Finite-size gap criteria for a spin-1 chain with dilute antiferromagnetic order

On an infinite chain with the spin-1 states |+⟩, |0⟩, |−⟩, Ω has amplitudes ⋯A(s₁)A(s₂)⋯, where
A(+) = [[0,−4], [0,0]]
A(0) = [[1,0], [0,1]]
A(−) = [[0,0], [−1,0]]
In H = Σhᵢ, each h projects 2 adjacent sites on the kernel of their density matrix in Ω. Bound the bulk gap Δ.

All bounds are rounded outwards (lower ones down, upper ones up). The percentage width comes from the printed bounds, as does the percentage after “at least”, which is rounded down.

The entries of A(s₁)A(s₂) give the 2-site states that occur in Ω:
(1,1): 4|+−⟩ + |00⟩
(1,2): −4|+0⟩ − 4|0+⟩
(2,1): −|0−⟩ − |−0⟩
(2,2): |00⟩ + 4|−+⟩
They span 4 of 9 dimensions. Products of length 2 span all 2×2 matrices and 3 sites have exactly 4 zero-energy states. So on any longer stretch those differ only by their end indices, and Ω is the infinite chain's only one. The range of h is the orthogonal complement, spanned by these orthogonal vectors (squared norms in brackets):
φ₁ = |++⟩ (1)
φ₂ = |−−⟩ (1)
φ₃ = |+0⟩ − |0+⟩ (2)
φ₄ = |+−⟩ − 4|00⟩ + |−+⟩ (18)
φ₅ = |0−⟩ − |−0⟩ (2)

H² is H plus anticommutators, and only those of overlapping terms can be negative. Projectors obey {h₁,h₂} ≥ −c(h₁ + h₂), where c² is the largest eigenvalue x < 1 of h₁h₂. Its distinct blocks with such an x above 0, with the inner products of the unnormalized vectors:
φ₁|0⟩, φ₃|+⟩ against |0⟩φ₁, |+⟩φ₃: [[0,1], [−1,−1]]; (4x − 1)(x − 1) = 0; x = 1/4
φ₁|−⟩, φ₃|0⟩, φ₄|+⟩ against |−⟩φ₁, |0⟩φ₃, |+⟩φ₄: [[0,0,1], [0,−1,−4], [1,4,1]]; (324x − 1)(4x − 1)(x − 1) = 0; x = 1/4
φ₃|−⟩, φ₄|0⟩, φ₅|+⟩ against |−⟩φ₃, |0⟩φ₄, |+⟩φ₅: [[0,−1,1], [1,16,−1], [1,1,0]]; (324x − 49)(4x − 1)(x − 1) = 0; x = 1/4
So c ≤ 1/2: H² ≥ (1 − 2c)H just fails.

Finite-size criteria. Let εₘ be the least nonzero level of m consecutive terms. Here ε₆ ≥ 0.1980, so for weights wⱼ the translates of (Σwⱼhⱼ)² sum to at least ε₆(Σwⱼ)²H/6, by Cauchy–Schwarz. That sum counts the products of terms n apart with weight qₙ = Σwⱼwⱼ₊ₙ. Compared with q₁H², it lacks only products of commuting terms, which are ≥ 0, and h² = h bounds its excess.
Knabe's flat weights: w = (1, 1, 1, 1, 1, 1), q = (6, 5, 4, 3, 2, 1), so 5H² + H ≥ (6²/6)·0.1980H, and Δ ≥ 0.0376.
Gosset and Mozgunov's j(m + 1 − j): w = (3, 5, 6, 6, 5, 3), q = (140, 126, 96, 61, 30, 9), so 126H² + 14H ≥ (28²/6)·0.1980H, and Δ ≥ 0.0942.

The transfer map E(X) = ΣA(s)XA(s)ᵀ is [[1,16], [1,1]] on X₁₁,X₂₂ and 1 on X₁₂ (likewise transposed). From (x + 3)(x − 1)²(x − 5) = 0 its top eigenvalue is λ = 5, with left eigenvector L = diag(1, 4) and right R = diag(4, 1). The next in modulus is −3, so the correlation length is 1.96.

Upper bound. Superpose, with phases zˣ = e^(ikx), the states in which site x has B in place of A, where B(+) = 0, B(0) = e₁₁, B(−) = −e₂₁ in matrix units eᵢⱼ. A term of H feels only the copies with B under it, and each φ with N ≠ 0 contributes:
φ | N = ⟨φ|BA + zAB⟩ | tr(N†LNR)/‖φ‖²
φ₃ | 4e₁₂ | 8
φ₄ | −4e₁₁ + 4e₂₂ | 64/9
φ₅ | e₂₁ | 8
The sum 208/9, over λ²tr(LR) = 200, is the energy per site: 26/225 at k = π. Less their component 1/2 along Ω, copies 0,1,2,3 sites apart overlap by 1/4, −3/20, 9/100, −27/500, and the Fourier sum of all overlaps is the squared norm per site, 1. So Δ ≤ 26/225. The single mode Σₓe^(ikx)(Oₓ − ⟨O⟩)Ω with O = Sᶻ and k = π gives 26/225. Optimizing B on 1, 2, 3, 4, 5 sites (8, 24, 72, 216, 648 parameters, 3 s) gives Δ ≤ 26/225, 0.11434, 0.11431, 0.11431, 0.11431 at k = π.

The lower bounds from each length follow. A semidefinite program also finds a γ for which H² − γH splits into positive m-term pieces and positive distant products, so Δ ≥ γ.
m | largest matrix | εₘ ≥ | Knabe | Gosset–Mozgunov | unknowns in the program | γ | seconds
2 | 7 | 1/2 | none | none | 5 | none | 0.02
3 | 19 | 0.3527 | 0.0290 | 0.0731 | 59 | 0.1064 | 0.07
4 | 51 | 0.2733 | 0.0310 | 0.0872 | 525 | 0.11363 | 0.3
5 | 141 | 0.2269 | 0.0336 | 0.0919 | 4407 | 0.11395 | 21
6 | 393 | 0.1980 | 0.0376 | 0.0942 | – | not run | 0.5

So 0.11395 ≤ Δ ≤ 0.11431, a width of 0.31% of the upper bound. The level ε₆ exceeds Δ by at least 73%.

Multiplying A(0) by t and rebuilding h gives these brackets, from γ on 4 terms and B on 4 sites:
t | correlation length | Δ
1/3 | 18.0 | 0.00154 to 0.00155
1/2 | 7.99 | 0.00776 to 0.00778
1 | 1.96 | 0.113 to 0.115
2 | 1.44 | 0.177 to 0.189
3 | 2.72 | 0.0468 to 0.0631